Barta bounds for the 6hδ level of FO¹⁶⁺ at R = 2

An electron in ℝ³ has H = −½Δ − 9/r_A − 8/r_B in atomic units, with A and B fixed 2 apart. With ξ = (r_A+r_B)/2 and η = (r_B−r_A)/2, 6hδ is ρ²e^(2iφ)f(ξ)g(η), in cylindrical ρ and φ, where f has no node and g has 3 nodes. We enclose its energy E without any integral.

Bounds are rounded outwards (lower ones down, upper ones up). Gaps come from the printed bounds.

For E = −(1/2)p², 2r_Ar_B(H−E) acts on fg as the sum of
X = −(ξ²−1)∂² − 6ξ∂ + p²(ξ²−1) − 34ξ and Y = −(1−η²)∂² + 6η∂ + p²(1−η²) − 2η.
X's lowest eigenvalue α and Y's fourth β grow with p and cancel at 6hδ, so α + β ≥ 0 at some p proves E ≥ −(1/2)p². Barta's inequality, applied between the nodes, keeps them within the ranges of Xf/f and Yg/g for trial functions with the right numbers of nodes. These ratios have poles unless Xf and Yg vanish at the nodes.

From below, take p = 3.5, t = (ξ−1)/(ξ+1) in [0,1), and f = (ξ+1)^(1.86) e^(−3.5ξ). Then Xf/f has the term (7×4.86 − 34)ξ ≥ 0.02, and the rest is −18.6 − 7.180t, which runs from −18.600 at t = 0 to −25.780 at 1. Adding the ξ term's 0.02, α ≥ −25.76.
Put g = (η+0.6)(η−0.04)(η−0.64)exp(∫v dη) with v = ℓ + (η+0.6)(η−0.04)(η−0.64)(−0.1), where ℓ ≈ 0.185 + 0.990η − 0.096η² has the least degree that makes Yg vanish at −0.6, 0.04 and 0.64. Then Yg/g = 12.25 − 2η − 12.25η² − (1−η²)(1.062 + 0.201η + 0.724η² − 0.218η³ − 0.198η⁴ + 0.018η⁵ + 0.01η⁶) + 6η(0.183 + 1.028η − 0.088η² − 0.1η³) − (−19.548 − 1.665η − 6.599η² + 0.545η³ + 0.6η⁴), the last bracket coming from differentiating the factor (η+0.6)(η−0.04)(η−0.64). That is
30.736 + 0.565η + 0.854η² − 0.656η³ − 0.278η⁴ − 0.236η⁵ − 0.208η⁶ + 0.018η⁷ + 0.01η⁸,
whose turning and end values are 31.425 at η = −1, 30.658 at −0.26, 31.197 at 0.69 and 30.805 at 1. So β ≥ 30.65, α + β ≥ 4.89, and E ≥ −(1/2)(3.5)² ≥ −6.13. Here and below, coefficients are shown rounded, but each step and value uses the exact ones.

From above, take p = 2.5, and f = (ξ+1)^(3.8) e^(−2.5ξ). Then Xf/f has the term (5×6.8 − 34)ξ = 0, and the rest is −30.4 − 22.04t, which runs from −30.400 at t = 0 to −52.440 at 1. So α ≤ −30.40.
Put g = (η+0.58)(η−0.04)(η−0.62)exp(∫v dη) with v ≈ 0.210 + 0.542η − 0.213η², which makes Yg vanish at −0.58, 0.04 and 0.62. Then Yg/g = 6.25 − 2η − 6.25η² − (1−η²)(0.586 − 0.199η + 0.204η² − 0.231η³ + 0.045η⁴) + 6η(0.210 + 0.542η − 0.213η²) − (−21.582 − 2.319η − 3.216η² + 1.280η³)
= 27.246 + 1.778η + 0.598η² − 2.527η³ + 0.158η⁴ − 0.231η⁵ + 0.045η⁶,
whose turning and end values are 29.028 at η = −1, 26.799 at −0.40, 27.990 at 0.57 and 27.068 at 1. So β ≤ 29.03, α + β ≤ −1.37, and E ≤ −(1/2)(2.5)² ≤ −3.12.

At p = 3.5, β's floor 30.65 becomes 26.82 with the node −0.6 at −0.65, 20.04 with the node −0.6 at −0.55, 25.88 with the node 0.04 at −0.01, 25.61 with the node 0.04 at 0.09, 17.58 with the node 0.64 at 0.59, 26.27 with the node 0.64 at 0.69 and 30.61 without the coefficient −0.1. Without (ξ+1)^(1.86), Xf/f would fall like −13ξ and give no bound.

Tuning p, the nodes and the polynomials in the two exponents, of the listed degrees in t and η, gives these bounds on E. It starts from a fit to the finite-difference results below. The slack is how far the floors lie under α and β at the true p.
degrees | lower | upper | gap/(−E) | slack under α, β | time
0, 3 | −5.38 | −3.56 | 42% | 9, 0.04 | 80 ms
0, 4 | −5.37 | −3.56 | 42% | 9, 0.002 | 90 ms
1, 5 | −4.31 | −4.09 | 5.1% | 0.09, 0.001 | 80 ms
1, 6 | −4.31 | −4.09 | 5.1% | 0.09, 4×10⁻⁵ | 0.1 s
2, 7 | −4.3012 | −4.2938 | 0.17% | 0.03, 1×10⁻⁵ | 90 ms
3, 9 | −4.2973 | −4.2960 | 0.030% | 0.001, <10⁻⁶ | 0.1 s
4, 11 | −4.297190 | −4.297114 | 0.0018% | 0.0003, <10⁻⁶ | 0.1 s

Finite differences, uncertified, give E ≈ −4.29715 and α = −β ≈ −28.88, with g vanishing at η ≈ −0.584, 0.036 and 0.627.